NH⁷⁺ at a bond length of 0.6: a lower bound from the local energy, built term by term

An electron moves around two fixed nuclei on the z axis: A, of charge 7, at z = −0.3, and B, of charge 1, at z = 0.3. Its distances are a from A and b from B. E is the ground-state energy. In atomic units, without the constant Coulomb energy between A and B,
  H = −∇²/2 + V, with V = −7/a − 1/b.
A large variational calculation gives E ≈ −26.1733 (computed), and the continuum starts at 0. The task is to prove a lower bound without a basis set.

The configurations are |a − b| ≤ 0.6 ≤ a + b. Let c = (a² + b² − 0.36)/(2ab), the cosine of the angle between the directions to A and B. The lowest state is unique and has no nodes, so it is a function of a and b. With Δ = ∇²,
  |∇a|² = 1, |∇b|² = 1, ∇a·∇b = c, Δa = 2/a, Δb = 2/b.

The local energy of φ = exp(−S) is
  W = Hφ/φ = V + ΔS/2 − |∇S|²/2.
For any state ψ of this form, integration by parts gives ⟨ψ|H − W|ψ⟩ = ∫|∇ψ − ψ∇φ/φ|²/2 ≥ 0, so E ≥ inf W (Barta's inequality). Here S must be finite inside the region. It may have cusps, but no kink across a surface, which would add a delta function to W. W is concave in the coefficients of S, so optimizing them is a convex problem with one constraint for each configuration, and only a few constraints are active. Adding a multiple of f to S changes W at the rate Δf/2 − ∇S·∇f. It can raise the best bound by at most its coefficient times the sum of these rates, weighted by the active constraints' Lagrange multipliers. Limits are for ε → 0⁺. Where W diverges, the constraint is that its leading coefficient is not negative, and the rates are those of that coefficient. The rates use the printed coefficients. Multipliers and optimized values are only computed. The multipliers add up to 1, apart from those where W diverges, and negligible ones are left out. “Proved” means that W ≥ the bound, with its denominators cleared, was verified rigorously for all configurations by Bernstein subdivision. Proved bounds are rounded down, and the gaps and their percentages come from the bounds and E as printed.

Start with S = αa + βb, for which
  W = (α − 7)/a + (β − 1)/b − α²/2 − β²/2 − αβc.
With β = 1 and α = 7, E ≥ −32 is proved, which leaves a gap of 5.8 to the computed E.
At the optimum, the active constraints are:
  (1) a = 0.2, b = 0.8 (on the axis, on the side of A): W = −α²/2 − αβ − β²/2 + 5α + 5β/4 − 145/4, multiplier 1
  (2) a = 0.6 + ε, b = ε (at B): εW → β − 1, multiplier 6.8
  (3) a = ε, b = 0.6 + ε (at A): εW → α − 7, multiplier 3
Constraint (1) lies on a = b − 0.6, where
  W = (β − 1)/b − (α + β)²/2 + 5(α − 7)/(5b − 3).

Each new term comes from a scan of simple ones, with constants sized from the variational wave function. Every candidate in turn is added, with all the coefficients roughly optimized, and one is picked by how much of the gap it closes, with a penalty for a long Δf. The other candidates shown are sampled afterwards, favouring those that gain, but leaving out any that beat it or nearly tie. Pairs of the candidates shown are tried too, though some may be skipped. A pair is kept only if it looks clearly better than those tried that include the term picked and have no tiny coefficient. The search also tries dropping a term that it added earlier, or changing any constant in it. These tries are reported only when they are adopted.

Round 1. About 55 candidates are tried for a term γf, including these:
  f = a/(0.5 + b), Δf = 2/(a(0.5 + b)) − 2a/(b(0.5 + b)²) − 2c/(0.5 + b)² + 2a/(0.5 + b)³.
  f = ab/(0.3 + a + b), Δf = 2a/(b(0.3 + a + b)) + 2b/(a(0.3 + a + b)) + 2c/(0.3 + a + b) − 2a(2 + c)/(0.3 + a + b)² − 2b(2 + c)/(0.3 + a + b)² + 4ab(1 + c)/(0.3 + a + b)³.
  f = ln(0.9 − a + b), Δf = −2/(a(0.9 − a + b)) + 2/(b(0.9 − a + b)) + 2(c − 1)/(0.9 − a + b)².
  f = (a − b)⁶, Δf = 12(a − b)⁵/a − 12(a − b)⁵/b + 60(1 − c)(a − b)⁴.
  f = (a − b)⁴, Δf = 8(a − b)³/a − 8(a − b)³/b + 24(1 − c)(a − b)².
Two more from the sample are left out, because their weighted sums of rates are unreliable.
With all the coefficients optimized again:
  f | rates at (1), (2), (3) | weighted sum | best γ | bound
  a/(0.5 + b) | −2.0, −2.4, 0.91 | −16 | −0.67 | −29.5
  ab/(0.3 + a + b) | −2.1, 0.67, 0.67 | 4.5 | 1.7 | −27.1
  ln(0.9 − a + b) | −2.5, 3.3, −0.67 | 18 | 0.39 | −26.3
  (a − b)⁶ | −1.7, −0.47, −0.47 | −6.3 | −1.1 | −27.8
  (a − b)⁴ | −3.2, −0.86, −0.86 | −12 | −0.57 | −27.4
Keep ln(0.9 − a + b), so that S = αa + βb + γ ln(0.9 − a + b).
With γ = 0.386, β = −0.19 and α = 7.277, E ≥ −26.285 is proved, which leaves a gap of 0.11.
At the optimum, the active constraints are:
  (1) a = 0.14, b = 0.618 (on the side of A): multiplier 0.97
  (2) a = 0.63, b = 0.13 (on the side of B): multiplier 0.03

Round 2. About 50 candidates are tried for a term δf, including these:
  f = ln(a + b), Δf = 2/(a(a + b)) + 2/(b(a + b)) − 2(1 + c)/(a + b)².
  f = (a − b)⁶.
  f = b/(0.2 + a), Δf = 2/(b(0.2 + a)) − 2b/(a(0.2 + a)²) − 2c/(0.2 + a)² + 2b/(0.2 + a)³.
  f = ln(0.2 + a²), Δf = 6/(0.2 + a²) − 4a²/(0.2 + a²)².
With all the coefficients optimized again:
  f | rates at (1), (2) | weighted sum | best δ | bound
  ln(a + b) | −2.2, −2.5 | −2.2 | −0.031 | −26.220
  (a − b)⁶ | 1.1, −0.58 | 1.0 | 0.017 | −26.268
  b/(0.2 + a) | 13, 6.5 | 13 | 0.0018 | −26.262
  ln(0.2 + a²) | 3.9, −11 | 3.5 | 0.013 | −26.243
Keep ln(a + b), so that S = αa + βb + γ ln(0.9 − a + b) + δ ln(a + b).
With δ = −0.03, γ = 0.383, β = −0.147 and α = 7.31, E ≥ −26.221 is proved, which leaves a gap of 0.048.
At the optimum, the active constraints are:
  (1) a = 0.193, b = 0.671 (on the side of A): multiplier 0.79
  (2) a = 0.06, b = 0.54 (between A and B, on the side of A): multiplier 0.17
  (3) a = 0.68, b = 0.18 (on the side of B): multiplier 0.04
Constraint (2) lies on a = 0.3 + 0.5ℓ, b = 0.3 − 0.5ℓ for some ℓ, where
  W = 10(3α + 5δ − 21)/(3(3 + 5ℓ)) − 100γ/((3 + 5ℓ)(9 − 10ℓ)) + 10(3β + 5δ − 3)/(3(3 − 5ℓ)) + 100γ/((3 − 5ℓ)(9 − 10ℓ)) − 200γ/(9 − 10ℓ)² − (α − β − 20γ/(9 − 10ℓ))²/2.

Round 3. About 50 candidates are tried for a term ηf, including these:
  f = (a − b)⁴.
  f = a², Δf = 6. It makes ε²W → −2η² at a = 1/ε + 0.6, b = 1/ε, so η = 0.
  f = (a − b)²/(0.2 + (a − b)²), Δf = 2(9 − 210a² + 420ab − 210b² + 125a⁴ − 500a³b + 750a²b² − 500ab³ + 125b⁴)/(5ab(1 + 5a² − 10ab + 5b²)³).
  f = a²/(0.5 + a), Δf = 6/(0.5 + a) − 6a/(0.5 + a)² + 2a²/(0.5 + a)³.
  f = 1/(a² + b²), Δf = −12/(a² + b²)² + 8a²/(a² + b²)³ + 8b²/(a² + b²)³ + 16abc/(a² + b²)³.
  f = (a − b)², Δf = 12 − 4a/b − 4b/a − 4c.
With all the coefficients optimized again:
  f | rates at (1), (2), (3) | weighted sum | best η | bound
  (a − b)⁴ | 1.3, 5.1, −1.9 | 1.8 | 0.013 | −26.199
  (a − b)²/(0.2 + (a − b)²) | −1.4, −6.0, −7.6 | −2.4 | −0.011 | −26.195
  a²/(0.5 + a) | −0.14, 3.4, −4.2 | 0.30 | 0.015 | −26.217
  1/(a² + b²) | 27.4, −109, 40.0 | 4.7 | 0.00037 | −26.219
  (a − b)² | 0.84, 3.0, −5.7 | 0.95 | 0.038 | −26.187
Keep (a − b)², so that S = αa + βb + γ ln(0.9 − a + b) + δ ln(a + b) + η(a − b)².
With η = 0.038, δ = −0.031, γ = 0.445, β = −0.2337 and α = 7.394, E ≥ −26.1877 is proved, which leaves a gap of 0.014.
At the optimum, the active constraints are:
  (1) a = 0.249, b = 0.616 (on the side of A): multiplier 0.83
  (2) a = 0.115, b = 0.485 (between A and B, on the side of A): multiplier 0.08
  (3) a = 0.13, b = 0.73 (on the axis, on the side of A): multiplier 0.07
  (4) a = 0.65, b = 0.21 (on the side of B): multiplier 0.02
  (5) a = ε, b = 0.6 + ε (at A): εW → α − 2γ/3 + 5δ/3 − 6η/5 − 7, multiplier 2.4

Round 4. About 45 candidates are tried for a term ζf, including these:
  f = a²/(0.05 + a²), Δf = −40(20a² − 3)/(1 + 20a²)³.
  f = 1/(a + b), Δf = −18/(25ab(a + b)³).
  f = a²/(0.02 + a²), Δf = 6/(0.02 + a²) − 14a²/(0.02 + a²)² + 8a⁴/(0.02 + a²)³.
  f = b²/(1 + b²), Δf = −2(b² − 3)/(1 + b²)³.
One more from the sample is left out, because its weighted sum of rates is unreliable.
With all the coefficients optimized again:
  f | rates at (1), (2), (3), (4), (5) | weighted sum | best ζ | bound
  a²/(0.05 + a²) | −11, 7.3, 1.6, −2.1, 0 | −8.5 | no gain (meaning under about 1% of what is left to gain)
  1/(a + b) | 8.4, −30, 13, 9.2, −2.8 | −1.1 | −0.011 | −26.1789
  a²/(0.02 + a²) | −10, −3.1, −9.9, −0.97, 0 | −9.3 | −0.00017 | −26.1861
  b²/(1 + b²) | −0.272, 5.83, −3.72, 1.37, 0 | 0.0076 | no gain
Keep 1/(a + b), so that S = αa + βb + γ ln(0.9 − a + b) + δ ln(a + b) + η(a − b)² + ζ/(a + b).
With ζ = −0.011, η = 0.038, δ = −0.0623, γ = 0.444, β = −0.2103 and α = 7.4151, E ≥ −26.1792 is proved, which leaves a gap of 0.0059.

In all, S = 7.4151a − 0.2103b + 0.444 ln(0.9 − a + b) − 0.0623 ln(a + b) + 0.038(a − b)² − 0.011/(a + b)
gives E ≥ −26.1792. The gap is 0.10% of the first one, and 0.023% of the binding energy. Optimized, all the terms give −26.1789, and leaving out one that was added earlier would give:
  without ln(0.9 − a + b): −26.67
  without ln(a + b): −26.196
  without (a − b)²: −26.211